Two-electron density-matrix bounds for HPSH⁺ with its H1–P–S–H2 dihedral at 150°, (4e, 4o)

The model geometry is planar Cs, with these bond lengths in Å: P–S 1.99; P–H1 1.43; S–H2 1.36. Angles: H1–P–S 92°, H2–S–P 97°. Dihedral: H1–P–S–H2 180°. From there the two halves turn rigidly about P–S, until the dihedral H1–P–S–H2 is 150°. H is the Coulomb Hamiltonian of 4 electrons in the 4 natural orbitals of a singlet CASSCF/def2-SVP solution, with 14 inner orbitals kept full. This finite model is defined by its integrals in double precision, and its lower bounds say nothing about the continuum.

Orbitals (main atomic weights):
1: σ(P–S); S 3p 59%, P 3p 37%
2: π(P–S); S 3p 71%, P 3p 28%
3: π*(P–S); P 3p 67%, S 3p 28%
4: σ*(P–S); P 3p 45%, S 3p 34%

The determinant Φ with occupations |2200⟩ lies at −738.8800 hartree. E is H's lowest singlet eigenvalue, in millihartree (mEh) from there, and −E will be called the correlation energy. How closely does each positivity condition bound E, and what does it forbid?

Energy bounds are rounded outwards (lower ones down, upper ones up). The gaps and percentages that follow come from the printed numbers, and are rounded down where marked ≥.

⟨H⟩ is linear in the one- and two-electron density matrices (the moments), so its minimum under conditions that every state obeys is a lower bound, here certified in interval arithmetic. The minimizing moments are called the optimum. With annihilators a, occupations n = a†a and their total N, ⟨B†B⟩ ≥ 0 for any linear combination B of monomials aa (D), a†a† (Q) or a†a (G). For aaa (T1) or a†aa (T2), the three-electron terms cancel in ⟨B†B + BB†⟩ ≥ 0. The moments are spin-invariant, and obey the sum rules ⟨X(N − 4)⟩ = ⟨XS_z⟩ = 0 for X = 1 or a†a. So the 4 electrons form 3 singlet and 3 triplet pairs, as do the 4 holes. The 86 distinct moments fill blocks of these sizes.
operators | size
D, Q, spin 0 | 10
D, Q, spin 1 | 6
G, spin 0 | 16
G, spin 1 | 16
T1, spin 1/2 | 20
T1, spin 3/2 | 4
T2, spin 1/2 | 64
T2, spin 3/2 | 24

H couples Φ by V = 103 mEh to a function with occupations |2020⟩ that lies Δ = 490 above it, so those two alone reach about Δ/2 − √(V² + Δ²/4) = −21. Full CI (20 singlet functions) gives a state Ψ with the leading weights |2200⟩ 0.949, |2020⟩ 0.028, |1111⟩ 0.016, |0202⟩ 0.0057, |1021⟩ 0.00064, |0022⟩ 0.00058 and occupations 1.970, 1.926, 0.074, 0.030. Ψ proves E ≤ −45.6858 and is numerically exact, so a lower bound's gap to that is its own slack. Among cheaper upper bounds, CISD (15 functions) gives −43.81 and CISDT (19 functions) gives −44.75.

In the ladder, Pauli caps each spin orbital at one electron. An eigenvalue is the least value of a condition's mean square over B with coefficients of norm 1, and the last column has those below −10⁻⁵ of the next two conditions, at each optimum.
conditions | E ≥ | gap | gap over −E | seconds | eigenvalues
D | −191.1 | 145.4142 | 318% | 0.01 | Q −0.89, G −1.6
D+Pauli | −191.1 | 145.4142 | 318% | 0.01 | Q −0.89, G −1.6
DQ | −151.6 | 105.9142 | 232% | 0.01 | G −0.42, T1 −0.19
DG | −47.87 | 2.1842 | 4.8% | 0.01 | Q −0.012, T1 −0.010
DQG | −46.986 | 1.3002 | 2.8% | 0.02 | T1 −0.0048, T2 −0.0074
DQG+T1 | −46.382 | 0.6962 | 1.5% | 0.02 | T2 −0.0011
DQG+T2 | −45.7425 | 0.0567 | 0.12% | 0.05 | –
DQG+T1+T2 | −45.7425 | 0.0567 | 0.12% | 0.06 | –

The D+Pauli optimum violates Q, for example on orbital 1 [σ(P–S)]. For B = a†₁↑a†₁↓, B†B = (1−n₁↑)(1−n₁↓) = 1 − n₁↑ − n₁↓ + n₁↑n₁↓ has the mean 0.007 in Ψ, but −0.666 in that optimum. In all, Q closes 27% of the D+Pauli gap. Imposing this inequality alone gives E ≥ −188.9, or 5.6% of the gain from Q.

The DQ optimum violates G, for example on orbitals 1 [σ(P–S)], 2 [π(P–S)], 3 [π*(P–S)] and 4 [σ*(P–S)]. Take B₁ = a†₄↓a₁↓, B₂ = a†₃↑a₂↑ and B₃ = a†₁↑a₄↑.
rounded mean of | Ψ | DQ
B₁†B₁ = n₁↓(1−n₄↓) = n₁↓ − n₁↓n₄↓ | 0.984 | 0.918
B₂†B₂ = n₂↑(1−n₃↑) = n₂↑ − n₂↑n₃↑ | 0.962 | 0.916
B₃†B₃ = (1−n₁↑)n₄↑ = n₄↑ − n₁↑n₄↑ | 0.014 | 0.082
B₁†B₂ = a†₁↓a₄↓a†₃↑a₂↑ = −a†₁↓a†₃↑a₄↓a₂↑ | 0.012 | 0.001
B₁†B₃ = a†₁↓a₄↓a†₁↑a₄↑ = a†₁↑a†₁↓a₄↓a₄↑ | −0.077 | −0.280
B₂†B₃ = a†₂↑a₃↑a†₁↑a₄↑ = −a†₁↑a†₂↑a₄↑a₃↑ | −0.051 | −0.273
For B = B₁ + B₂ + 3B₃, the last column gives ⟨B†B⟩ = 0.918 + 0.916 + 9×0.082 + 2×0.001 − 6×0.280 − 6×0.273 = −0.744, against 1.328 in Ψ. In all, G closes 99% of the DQ gap. Imposing this 3×3 block alone gives E ≥ −128.0, or 23% of the gain from G.

The DG optimum violates Q, for example on orbitals 1 [σ(P–S)], 2 [π(P–S)] and 3 [π*(P–S)]. Take B₁ = a†₃↑a†₃↓, B₂ = a†₂↑a†₂↓ and B₃ = a†₁↑a†₁↓.
rounded mean of | Ψ | DG
B₁†B₁ = (1−n₃↑)(1−n₃↓) = 1 − n₃↑ − n₃↓ + n₃↑n₃↓ | 0.9550 | 0.9551
B₂†B₂ = (1−n₂↑)(1−n₂↓) = 1 − n₂↑ − n₂↓ + n₂↑n₂↓ | 0.0294 | 0.0328
B₃†B₃ = (1−n₁↑)(1−n₁↓) = 1 − n₁↑ − n₁↓ + n₁↑n₁↓ | 0.0066 | 0.0074
B₁†B₂ = a₃↓a₃↑a†₂↑a†₂↓ = a†₂↑a†₂↓a₃↓a₃↑ | −0.1640 | −0.1726
B₁†B₃ = a₃↓a₃↑a†₁↑a†₁↓ = a†₁↑a†₁↓a₃↓a₃↑ | −0.0184 | −0.0360
B₂†B₃ = a₂↓a₂↑a†₁↑a†₁↓ = a†₁↑a†₁↓a₂↓a₂↑ | 0.0046 | −0.0016
For B = B₁ + 4B₂ + 3B₃, the last column gives ⟨B†B⟩ = 0.9551 + 16×0.0328 + 9×0.0074 − 8×0.1726 − 6×0.0360 − 24×0.0016 = −0.0887, against 0.1728 in Ψ. In all, Q closes 40% of the DG gap. Imposing this 3×3 block alone gives E ≥ −47.681, or 21% of the gain from Q. All of Q on these 3 orbitals gives E ≥ −47.603, or 30% of that gain.

The DQG optimum violates T1, for example on orbitals 1 [σ(P–S)], 2 [π(P–S)], 3 [π*(P–S)] and 4 [σ*(P–S)]. Take B₁ = a₃↓a₂↑a₁↑ and B₂ = a₄↑a₁↓a₁↑ (braces are anticommutators).
rounded mean of | Ψ | DQG
{B₁†, B₁} = n₁↑n₂↑n₃↓ + (1−n₁↑)(1−n₂↑)(1−n₃↓) = 1 − n₁↑ − n₂↑ − n₃↓ + n₁↑n₂↑ + n₁↑n₃↓ + n₂↑n₃↓ | 0.0053 | 0.0047
{B₂†, B₂} = n₁↑n₁↓n₄↑ + (1−n₁↑)(1−n₁↓)(1−n₄↑) | 0.0007 | −0.0002
{B₁†, B₂} = [n₁↑ + (1−n₁↑)]a†₂↑a†₃↓a₄↑a₁↓ = a†₂↑a†₃↓a₄↑a₁↓ | 0.0020 | 0.0035
The last column's −0.0002 for B₂ is already impossible, and the cross term makes it worse. For B = B₁ − B₂, ⟨B†B + BB†⟩ = 0.0047 − 0.0002 − 2×0.0035 = −0.0025, against 0.0020 in Ψ. In all, T1 closes 46% of the DQG gap. Imposing this 2×2 block alone gives E ≥ −46.894, or 15% of the gain from T1.

T2 closes 96% of the DQG gap. Its eigenvalue −0.0074 at that optimum belongs to B = 0.58 a†₂↓a₃↓a₂↑ − 0.31 n₂↑a₃↑ − 0.28 a†₁↓a₄↓a₂↑ − 0.27 a†₂↓a₄↑a₁↓ − 0.27 a†₁↑a₄↑a₂↑ + …

T2 closes 92% of the DQG+T1 gap. Its eigenvalue −0.0011 at that optimum belongs to B = 0.65 n₃↑a₂↑ + 0.35 a†₃↓a₃↑a₂↓ + 0.30 n₃↓a₂↑ + 0.27 a†₂↓a₃↓a₂↑ − 0.19 a†₂↓a₃↓a₃↑ + …

The optima's moments, here and above, are uncertified. In this selection, n with no arrow counts both spins, and S is an orbital's spin.
rounded mean of | Ψ | DQG+T1+T2 | DQG+T1 | DQG | DQ
n₁ | 1.970 | 1.970 | 1.969 | 1.968 | 1.837
n₂ | 1.926 | 1.926 | 1.924 | 1.921 | 1.832
n₃ | 0.074 | 0.074 | 0.076 | 0.079 | 0.168
n₄ | 0.030 | 0.030 | 0.032 | 0.032 | 0.164
a†₃↑a†₃↓a₂↓a₂↑ | −0.164 | −0.163 | −0.166 | −0.169 | −0.276
a†₄↑a†₄↓a₁↓a₁↑ | −0.077 | −0.079 | −0.080 | −0.083 | −0.280
a†₄↑a†₄↓a₂↓a₂↑ | −0.020 | −0.019 | −0.019 | −0.026 | −0.016
S₁·S₄ | −0.011 | −0.011 | −0.012 | −0.012 | 0.000
S₂·S₃ | −0.011 | −0.010 | −0.011 | −0.009 | −0.007

So −45.7425 ≤ E ≤ −45.6858. CISD provably holds at least 43.81/46.986 ≥ 93.2% of the correlation energy by DQG, and 43.81/45.7425 ≥ 95.7% by DQG+T1+T2.